Cutting a C₁₀H₁₀ non-Kekulé diradical with one pentagon into fragments: lower bounds in the Hubbard model

The molecule is C₁₀H₁₀, with the SMILES [CH2]C=CC([CH2])=C1C=CC=C1. Its 10 carbons, numbered in that order, have one π orbital each, and the 10 bonds are 1–2–3–4–5, 6–7–8–9–10, 4–6 and 6–10. The Hamiltonian is H = −t Σ hᵢⱼ + U Σ nᵢ↑nᵢ↓, where hᵢⱼ = Σσ (c†ᵢσ cⱼσ + h.c.) hops along a bond. Here t = 1 and U = 4, so energies are in units of t.

We bound E₀, the lowest energy of this finite lattice model with 10 π electrons, using interacting pieces of at most six atoms.

Bounds are rounded outwards (lower ones down, upper ones up, after a tiny safety margin that can shift even round values), unless marked “about”. Gaps and percentages come from the printed numbers.

From above, the best determinant found, with Sᶻ = 1, gives −4.299 and a Lanczos vector of spin 1 over 63,504 determinants gives E₀ ≤ −5.386, with a hopping energy of −9.13. For a lower bound, put xᵢ = nᵢ − 1 and qᵢ = xᵢ²/2. Since Σxᵢ = 0, the on-site terms equal 4Σqᵢ, and any multiple μΣxᵢ can be subtracted. If H is cut into pieces, E₀ is at least the sum of their lowest eigenvalues, each taken over all electron numbers N and spins S (Anderson's bound).

Start with the bonds. Each term is shared equally among those of the 10 pieces that contain it. Here μ = 0. Like pieces share a row.

piece | how many | N, S | energy ≥
−h₁₂ + 4q₁ + 2q₂ | 1 | 2, 0 | −1.0001
−h₂₃ + 2(q₂ + q₃) | 4 | 2, 0 | −1.2361
−h₃₄ + 2q₃ + (4/3)q₄ | 3 | 2, 0 | −1.3334
−h₄₅ + (4/3)q₄ + 4q₅ | 1 | 2, 0 | −1.0704
−h₄₆ + (4/3)(q₄ + q₆) | 1 | 2, 0 | −1.4416

So E₀ ≥ −1.0001 − 4×1.2361 − 3×1.3334 − 1.0704 − 1.4416 = −12.4567. The pieces' ground states disagree: ⟨q₄⟩ is 0.111 in {4, 5} but 0.171 in {4, 6} (the symmetry-averaged trial state has 0.125). Moving a little of a term to the piece where it contributes the higher energy raises the sum.

The next table tunes the shares, then adds a free-electron piece that spans the whole graph (its minimum is −Σ|one-electron levels|), and then lets overlapping pieces trade terms Sᵢ·Sⱼ, xᵢxⱼ and longer hops that cancel in the sum. Each entry has its own tuned μ. A piece that lies inside a larger one is dropped. A linking piece is a bond that those rings miss, with its neighbours if that makes at most six.

pieces | how many | atoms in each | equal | tuned | free piece | trades | gap/hopping energy | seconds
bonds | 10 | 2 | −12.457 | −12.361 | −9.632 | −9.632 | 47% | 2.0
stars (an atom and its neighbours) | 8 | 3–4 | −7.639 | −6.682 | −6.682 | −6.557 | 13% | 2.8
connected triples | 12 | 3 | −8.202 | −7.431 | −7.341 | −7.179 | 20% | 3.4
pentagons with linking pieces | 4 | 4–6 | −6.721 | −5.740 | −5.740 | −5.634 | 2.7% | 11
connected sets of four | 16 | 4 | −8.325 | −6.441 | −6.441 | −5.953 | 6.2% | 7.0
bonds with all their neighbours | 8 | 4–6 | −7.550 | −6.343 | −6.343 | −5.806 | 4.6% | 11

For the pentagons with linking pieces, the three steps remove 73%, 0% and 8% of the equal shares' gap. Without the free piece, the tuned bonds do worse than simply dropping U, which gives about −12.33.

Here is a whole certificate on the pentagons with linking pieces, with the shares from the column “tuned” rounded. Here μ = −0.05. A piece's slack is its mean in the trial state less its bound.

piece | copies | N, S | energy ≥ | slack
−(h₁₂ + h₂₃) − 0.3h₃₄ + 4(q₁ + q₂) + 3.4q₃ − 0.25q₄ + 0.05(x₁ + x₂ + x₃) | 1 | 3, 1/2 | −1.452 | 0.081
0.05(q₃ + q₄ + q₅) | 1 | 3, 1/2 or 3, 3/2 | −0.001 | 0.015
−0.7h₃₄ − (h₄₅ + h₄₆) − 0.2(h₆₇ + h₆,₁₀) + 0.55q₃ + 4.2q₄ + 3.95q₅ + 3.1q₆ + 0.05(x₄ + x₅) + 0.15x₆ | 1 | tie, 5 to 7 electrons | −1.745 | 0.204
−0.8(h₆₇ + h₆,₁₀) − (h₇₈ + h₈₉ + h₉,₁₀) + 0.9q₆ + 4(q₇ + q₈ + q₉ + q₁₀) − 0.1x₆ + 0.05(x₇ + x₈ + x₉ + x₁₀) | 1 | 5, 1/2 | −2.564 | 0.076

So E₀ ≥ −1.452 − 0.001 − 1.745 − 2.564 = −5.762. The slacks add up to 0.376, which is this certificate's gap, and 54% of that lies in the piece on {3, 4, 5, 6, 7, 10}. The best entry in the table of all the cuts gives −5.634 ≤ E₀ ≤ −5.386.